The band edge of a layered potential

(a) A particle on the line has H = −d²/dx² + V (ħ²/2m = 1). V is periodic, and each period has layers of widths w = (1/2, 1/2, 1/2) and heights h = (0, 6, 3). Enclose the bottom E₀ of the spectrum.
(b) As in (a), with h = (0, 10, 3).
(c) As in (a), with h = (0, 16, 3).

Bounds are rounded outwards (lower ones down, upper ones up), the free gap is rounded down, and the rank-one test's sum is rounded up. Percentages come from the rounded numbers as printed.

(a) The bottom belongs to a periodic function, and H ≥ V + W′ − W² for any W. The mean of V is μ = (3 + 3/2)/(3/2) = 3, an upper bound. With W′ = μ − V, W passes the interfaces at 0, 3/2, 0, 0 plus a constant, so centring it gives E₀ ≥ 3 − (3/4)² = 39/16 = 2.4375.

On one period −d²/dx² ≥ Δ(1 − |1⟩⟨1|), with Δ ≤ 4π²/(Σw)², the free gap, and |1⟩ the normalized constant. By Cauchy–Schwarz, H ≥ E if E < Δ and Σw/(h + Δ − E) ≤ Σw/Δ. Here 16π²/9 > 17 = Δ, and E = 66/25 passes the rank-one test: 25/718 + 25/1018 + 25/868 ≤ 0.088179 ≤ 3/34. So E₀ ≥ 66/25 = 2.64.

For an upper bound let g be periodic with mean zero and g″ = V − μ, so that ∫Vg = −∫g′². At depth t in each layer, the first-order correction is
  g = 1/8 + t/2 − 3t²/2: ∫g′² = 1/8, ∫g² = 17/1920
  g = 3t²/2 − t: ∫g′² = 1/8, ∫g² = 17/1920
  g = t/2 − 1/8: ∫g′² = 1/8, ∫g² = 1/384
In all ∫g′² = 3/8, ∫g² = 13/640 and ∫(V − μ)g² = 0. So 1 + g gives E₀ ≤ 3 + (−3/8)/(3/2 + 13/640) = 2679/973 < 2.7534.

So 2.6400 ≤ E₀ ≤ 2.7534, a gap of 46% of the depth below V's mean (0.248). Numerically (uncertified) E₀ ≈ 2.75233. On the same scale the lower bounds 2.4375 and 2.6400 miss it by 127% and 45%, and the upper bounds 3.0000 and 2.7534 by 100% and 0.43%.

(b) The mean of V is μ = (5 + 3/2)/(3/2) = 13/3, an upper bound. With W′ = μ − V, W passes the interfaces at 0, 13/6, −2/3, 0 plus a constant, so centring it gives E₀ ≥ 13/3 − (17/12)² = 335/144 > 2.326.

Here 16π²/9 > 17 = Δ, and E = 17/5 passes the rank-one test: 5/136 + 5/236 + 5/166 ≤ 0.08808 ≤ 3/34. So E₀ ≥ 17/5 = 3.4.

At depth t in each layer, the first-order correction is
  g = 17/72 + t/2 − 13t²/6: ∫g′² = 79/216, ∫g² = 119/5760
  g = −1/18 − 5t/3 + 17t²/6: ∫g′² = 79/216, ∫g² = 517/17280
  g = −13/72 + 7t/6 − 2t²/3: ∫g′² = 79/216, ∫g² = 17/1920
In all ∫g′² = 79/72, ∫g² = 1027/17280 and ∫(V − μ)g² = 221/3240. So 1 + g gives E₀ ≤ 13/3 + (−79/72 + 221/3240)/(3/2 + 1027/17280) = 98989/26947 < 3.674.

So 3.400 ≤ E₀ ≤ 3.674, a gap of 41% of the depth below V's mean (0.671). Numerically (uncertified) E₀ ≈ 3.6627. On the same scale the lower bounds 2.326 and 3.400 miss it by 199% and 39%, and the upper bounds 4.334 and 3.674 by 100% and 1.7%.

(c) The mean of V is μ = (8 + 3/2)/(3/2) = 19/3, an upper bound. With W′ = μ − V, W passes the interfaces at 0, 19/6, −5/3, 0 plus a constant, so centring it gives E₀ ≥ 19/3 − (29/12)² = 71/144 > 0.49.

Here 16π²/9 > 17 = Δ, and E = 21/5 passes the rank-one test: 5/128 + 5/288 + 5/158 ≤ 0.08807 ≤ 3/34. So E₀ ≥ 21/5 = 4.2.

At depth t in each layer, the first-order correction is
  g = 29/72 + t/2 − 19t²/6: ∫g′² = 217/216, ∫g² = 281/5760
  g = −5/36 − 8t/3 + 29t²/6: ∫g′² = 217/216, ∫g² = 1483/17280
  g = −19/72 + 13t/6 − 5t²/3: ∫g′² = 217/216, ∫g² = 11/384
In all ∫g′² = 217/72, ∫g² = 2821/17280 and ∫(V − μ)g² = 551/1296. So 1 + (3/4)g gives E₀ ≤ 19/3 + (−1085/384 + 551/2304)/(3/2 + 2821/30720) < 4.71.

So 4.20 ≤ E₀ ≤ 4.71, a gap of 31% of the depth below V's mean (1.65). Numerically (uncertified) E₀ ≈ 4.685. On the same scale the lower bounds 0.49 and 4.20 miss it by 254% and 29%, and the upper bounds 6.34 and 4.71 by 100% and 1.5%.